Ground-space overlaps and the gap of a 5-state chain with a matrix-product ground state

On an infinite chain with the states |0⟩, |1⟩, |2⟩, |3⟩, |4⟩, Ω has amplitudes ⋯A(s₁)A(s₂)⋯, where
A(0) = [[2,0,0], [0,1,0], [0,0,1]]
A(1) = [[0,0,2], [2,0,0], [0,−2,0]]
A(2) = [[1,0,0], [0,−2,0], [0,0,−2]]
A(3) = [[0,1,0], [0,0,1], [−1,0,0]]
A(4) = [[1,0,0], [0,1,0], [0,0,−1]]
In H = Σhᵢ, each h projects 2 adjacent sites on the kernel of their density matrix in Ω. Bound the bulk gap Δ.

All bounds are rounded outwards (lower ones down, upper ones up). Percentages come from the printed bounds.

The entries of A(s₁)A(s₂) give the 2-site states that occur in Ω:
(1,1): 4|00⟩ + 2|02⟩ + 2|04⟩ − 2|13⟩ + 2|20⟩ + |22⟩ + |24⟩ + 2|31⟩ + 2|40⟩ + |42⟩ + |44⟩
(1,2): 2|03⟩ − 4|11⟩ + |23⟩ + |30⟩ − 2|32⟩ + |34⟩ + |43⟩
(1,3): 4|01⟩ + 2|10⟩ − 4|12⟩ − 2|14⟩ + 2|21⟩ + |33⟩ + 2|41⟩
(2,1): 2|01⟩ + 4|10⟩ + 2|12⟩ + 2|14⟩ − 4|21⟩ − |33⟩ + 2|41⟩
(2,2): |00⟩ − 2|02⟩ + |04⟩ + 2|13⟩ − 2|20⟩ + 4|22⟩ − 2|24⟩ − 2|31⟩ + |40⟩ − 2|42⟩ + |44⟩
(2,3): |03⟩ + 4|11⟩ − 2|23⟩ + |30⟩ − 2|32⟩ − |34⟩ + |43⟩
(3,1): −|03⟩ − 4|11⟩ + 2|23⟩ − 2|30⟩ − |32⟩ − |34⟩ + |43⟩
(3,2): −2|01⟩ − 2|10⟩ + 4|12⟩ − 2|14⟩ + 4|21⟩ − |33⟩ + 2|41⟩
(3,3): |00⟩ − 2|02⟩ − |04⟩ − 2|13⟩ − 2|20⟩ + 4|22⟩ + 2|24⟩ − 2|31⟩ − |40⟩ + 2|42⟩ + |44⟩
They span 9 of 25 dimensions. Products of length 2 span all 3×3 matrices and 3 sites have exactly 9 zero-energy states. So on any longer stretch those differ only by their end indices, and Ω is the infinite chain's only one.

Lower bounds. Let εₘ be the least nonzero level of m consecutive terms with open ends. Terms more than 1 apart commute, so their products are ≥ 0, and ‖h‖ ≤ 1. Squaring the block and adding its translates, as Knabe did, then gives Δ ≥ (mεₘ − 1)/(m − 1), which no length below makes positive. A semidefinite program also finds a γ for which H² − γH splits into positive m-term pieces and positive distant products, so Δ ≥ γ.
m | largest matrix | εₘ ≥ | unknowns in the program | γ | seconds
2 | 47 | 0.0760 | 56 | fails (≈ −0.59) | 0.06
3 | 219 | 0.0862 | 2322 | 0.0264 | 6

The transfer map E(X) = ΣA(s)XA(s)ᵀ is [[6,1,4], [4,6,1], [1,4,6]] on X₁₁,X₂₂,X₃₃ and [[1,1,4], [−4,4,−1], [−1,−4,−1]] on X₁₂,X₂₃,X₃₁ (likewise transposed). From (x − 11)(x² − 7x + 19)(x³ − 4x² + 3x − 69)² = 0 its top eigenvalue is λ = 11, with left eigenvector L = diag(1, 1, 1) and right R = diag(1, 1, 1). The next in modulus is 5.64, so the correlation length is 1.50.

Inner products of n-site ground states are entries of Eⁿ, here block by block:
E²: [[44,28,49], [49,44,28], [28,49,44]]; [[−7,−11,−1], [−19,16,−19], [16,−13,1]]
E³: [[425,408,498], [498,425,408], [408,498,425]]; [[38,−47,−16], [−64,121,−73], [67,−40,76]]
They fix δ = ‖G_XY G_YZ − G_XYZ‖, where G projects on the zero-energy states of adjacent stretches X, Y, Z. Following Fannes, Nachtergaele and Werner, cover the chain by blocks XY of m terms, s = |X| = |Z| sites apart. Each is at least εₘ(1 − G), and those projectors add up to an operator with gap at least 1 − 2δ. Averaging over the s placements gives Δ ≥ (s/m)εₘ(1 − 2δ):
2+1+2 sites: δ ≤ 0.684, no bound
2+2+2 sites: δ ≤ 0.36, Δ ≥ (2/3)·0.0862·0.28 ≥ 0.0160
Nachtergaele's martingale method instead sorts an excitation by the leftmost site Z at which it leaves the ground space. If YZ has n sites and m terms, X is infinite and δ√n < 1, then Δ ≥ εₘ(1 − δ√n)²/m:
∞+2+1 sites: δ ≤ 0.37, δ√3 ≤ 0.641, Δ ≥ 0.0760·0.359²/2 ≥ 0.00489
∞+3+1 sites: δ ≤ 0.165, δ√4 ≤ 0.33, Δ ≥ 0.0862·0.67²/3 ≥ 0.0128

One site has density matrix [[6,0,−2,0,2], [0,12,0,0,0], [−2,0,9,0,1], [0,0,0,3,0], [2,0,1,0,3]]/33. A single mode Σₓe^(ikx)(Oₓ − ⟨O⟩)Ω is orthogonal to Ω, so Δ is at most its energy f/S, where f and S are the Fourier sums over all x of ⟨O₀†HOₓ⟩ and of the connected Cₓ = ⟨O₀†Oₓ⟩. Cₓ and S come from unrounded values. The 9 best distinct bounds from the |s⟩⟨t|, with k the best multiple of π/2 or π/3 for each O:
O | ⟨O⟩ | C₀, C₁, C₂ | f | k | S | Δ ≤
|0⟩⟨1| | 0 | 4/11, 20/363, 80/3993 | 0.466 + 0.00897 cos k | 0 | 0.573 | 0.829
|1⟩⟨0| | 0 | 2/11, 20/363, 80/3993 | 0.1263 − 0.0005860 cos k | 0 | 0.3914 | 0.322
|1⟩⟨1| | 4/11 | 28/121, 0, 0 | 0.253 − 0.111 cos k | 0 | 28/121 | 0.614
|1⟩⟨2| | 0 | 3/11, 0, 20/1331 | 0.189 − 0.0484 cos k | 0 | 0.347 | 0.406
|1⟩⟨3| | 0 | 1/11, −4/363, −28/3993 | 0.06313 − 0.01674 cos k | π/2 | 0.1053 | 0.600
|2⟩⟨0| | −2/33 | 194/1089, 32/1089, 0.00935 | 0.1965 + 0.006095 cos k | 0 | 0.2551 | 0.795
|2⟩⟨1| | 0 | 4/11, 0, 20/1331 | 0.334 − 0.0531 cos k | 0 | 0.438 | 0.642
|2⟩⟨3| | 0 | 1/11, 0, 4/1331 | 0.0836 − 0.0170 cos k | 0 | 849/8921 | 0.700
|2⟩⟨4| | 1/33 | 98/1089, 26/1089, 91/11979 | 0.08355 + 0.003667 cos k | 0 | 0.1525 | 0.572
Optimizing a plane wave of one tensor that replaces the A's on 1, 2, 3 sites (36, 180, 900 parameters, 5 s) gives Δ ≤ 0.135, 0.120, 0.117 at k = 0.

So 0.0264 ≤ Δ ≤ 0.117, a width of 77% of the upper bound. Overlapping blocks reach 14% of the upper bound, and the martingale method 11%.